Ground-state bootstrap of three planar rotors with cosine coupling

The angles φⱼ have period 2π, and nⱼ = −i ∂/∂φⱼ has no cut-off. H = n₁² + n₂² + n₃² + V, with
  V = 2 cos(φ₁ − φ₃) − cos(φ₁ − φ₂) − cos(φ₂ − φ₃) − 6 cos 3φ₁ + 2 cos 3φ₂.
Bound the ground energy E₀ on both sides.

Bounds are rounded outwards (lower ones down, upper ones up). Gaps and growth factors come from the printed numbers.

The ground state is invariant under (φ₁, φ₂, φ₃) → (−φ₁, −φ₂, −φ₃). For an angle θ, write i[H, θ] = 2κm with [θ, m] = i, and V′ = i[m, V]. The stationarity of m sin tθ is the recursion 2κt⟨m cos tθ m⟩ = ⟨V′ sin tθ⟩ − ½κt³⟨cos tθ⟩. For instance, at t = 1:
  θ = 3φ₁: κ = 9, m = (1/3)n₁, V′ = (−2 sin(φ₁ − φ₃) + sin(φ₁ − φ₂) + 18 sin 3φ₁)/3
    ⟨m cos θ m⟩ = (18 − 27⟨cos 3φ₁⟩ + ⟨cos(2φ₁ + φ₂)⟩ − 2⟨cos(2φ₁ + φ₃)⟩ + 2⟨cos(4φ₁ − φ₃)⟩ − ⟨cos(4φ₁ − φ₂)⟩ − 18⟨cos 6φ₁⟩)/108
  θ = φ₁ − φ₃: κ = 2, m = 0.5n₁ − 0.5n₃, V′ = −2 sin(φ₁ − φ₃) + 0.5 sin(φ₁ − φ₂) + 0.5 sin(φ₂ − φ₃) + 9 sin 3φ₁
    ⟨m cos θ m⟩ = (−4 − 4⟨cos(φ₁ − φ₃)⟩ + ⟨cos(φ₁ − φ₂)⟩ + ⟨cos(φ₂ − φ₃)⟩ + 18⟨cos(2φ₁ + φ₃)⟩ + 4⟨cos(2φ₁ − 2φ₃)⟩ − ⟨cos(2φ₁ − φ₂ − φ₃)⟩ − ⟨cos(φ₁ + φ₂ − 2φ₃)⟩ − 18⟨cos(4φ₁ − φ₃)⟩)/16
  θ = φ₁ − φ₂: κ = 2, m = 0.5n₁ − 0.5n₂, V′ = −sin(φ₁ − φ₃) + sin(φ₁ − φ₂) − 0.5 sin(φ₂ − φ₃) + 9 sin 3φ₁ + 3 sin 3φ₂
    ⟨m cos θ m⟩ = (2 + ⟨cos(φ₁ − φ₃)⟩ − 4⟨cos(φ₁ − φ₂)⟩ − 2⟨cos(φ₂ − φ₃)⟩ + 18⟨cos(2φ₁ + φ₂)⟩ − 6⟨cos(φ₁ + 2φ₂)⟩ + 2⟨cos(2φ₁ − φ₂ − φ₃)⟩ − 2⟨cos(2φ₁ − 2φ₂)⟩ − ⟨cos(φ₁ − 2φ₂ + φ₃)⟩ − 18⟨cos(4φ₁ − φ₂)⟩ + 6⟨cos(φ₁ − 4φ₂)⟩)/16

For a real periodic F, H is the local energy ε = (H exp F)/exp F plus a positive form in the operators ∂ⱼ − ∂ⱼF. Take
  F = −0.34 cos(φ₁ − φ₃) + 0.18 cos(φ₁ − φ₂) + 0.13 cos(φ₂ − φ₃) + 0.41 cos 3φ₁ − 0.19 cos 3φ₂
  ∂₁F = 0.34 sin(φ₁ − φ₃) − 0.18 sin(φ₁ − φ₂) − 1.23 sin 3φ₁
  ∂₂F = 0.18 sin(φ₁ − φ₂) − 0.13 sin(φ₂ − φ₃) + 0.57 sin 3φ₂
  ∂₃F = −0.34 sin(φ₁ − φ₃) + 0.13 sin(φ₂ − φ₃)
  ε = −1.0838 + 1.2966 cos(φ₁ − φ₃) − 0.5958 cos(φ₁ − φ₂) − 0.6788 cos(φ₂ − φ₃) − 2.31 cos 3φ₁ − 0.2214 cos(2φ₁ + φ₂) + 0.4182 cos(2φ₁ + φ₃) + 0.1026 cos(φ₁ + 2φ₂) + 0.29 cos 3φ₂ + 0.0741 cos(2φ₂ + φ₃) + 0.1156 cos(2φ₁ − 2φ₃) − 0.0612 cos(2φ₁ − φ₂ − φ₃) + 0.0324 cos(2φ₁ − 2φ₂) − 0.0442 cos(φ₁ + φ₂ − 2φ₃) + 0.0234 cos(φ₁ − 2φ₂ + φ₃) + 0.0169 cos(2φ₂ − 2φ₃) − 0.4182 cos(4φ₁ − φ₃) + 0.2214 cos(4φ₁ − φ₂) − 0.1026 cos(φ₁ − 4φ₂) − 0.0741 cos(4φ₂ − φ₃) + 0.75645 cos 6φ₁ + 0.16245 cos 6φ₂
A sum of squares proves ε ≥ −4.6, so E₀ ≥ −4.6.

At level L, an operator O combines products of up to L of V's exponentials, and of up to L − 1 with one nⱼ. Every state has ⟨O†O⟩ ≥ 0, and the ground state is stationary and has ⟨O†[H, O]⟩ ≥ 0 too. The least and greatest ⟨H⟩ that they allow bound E₀, by exactly checked semidefinite duals. The gap is from the lower bound to the best trial energy, relative to the energy gained from V, −E₀ ≈ 2.94.

L | operators | lower, from ⟨O†O⟩ alone | lower | upper | gap | seconds
1 | 14 | −4.16 | −3.62 | none | 0.23 | 0.1
2 | 88 | −3.07 | −2.968 | 1.18 | 0.0092 | 37

Trial states give E₀ ≤ −2.69 (a product state) and E₀ ≤ −2.941 (all |nⱼ| ≤ 13). With constraints left out at level 2:

restriction | lower | distance from the best trial energy grows by
no new operator uses φ₁ − φ₃ | −3.035 | ×3.5
no new operator uses φ₁ − φ₂ | −3.008 | ×2.5
no new operator uses φ₂ − φ₃ | −2.985 | ×1.6

The constraints bound other means too. The last two columns are uncertified.

mean of | certified at level 2, with ⟨H⟩ ≤ the trial energy | an optimum of ⟨O†O⟩ ≥ 0 at level 1 | product state
cos(φ₁ − φ₂) | [0.02, 0.37] | 0.55 | 0.20
cos(φ₁ − φ₃) | [−0.66, −0.55] | −0.57 | −0.66
cos(φ₂ − φ₃) | [−0.07, 0.19] | −0.010 | −0.15
cos 3φ₁ | [0.505, 0.568] | 0.59 | 0.56

Second-order perturbation theory gives −3.722, which is provably too low. The harmonic approximation min V + ½Σω, with min V ≈ −10.233 and ω ≈ 1.84, 6.08, 10.61, gives −0.968, which is provably too high.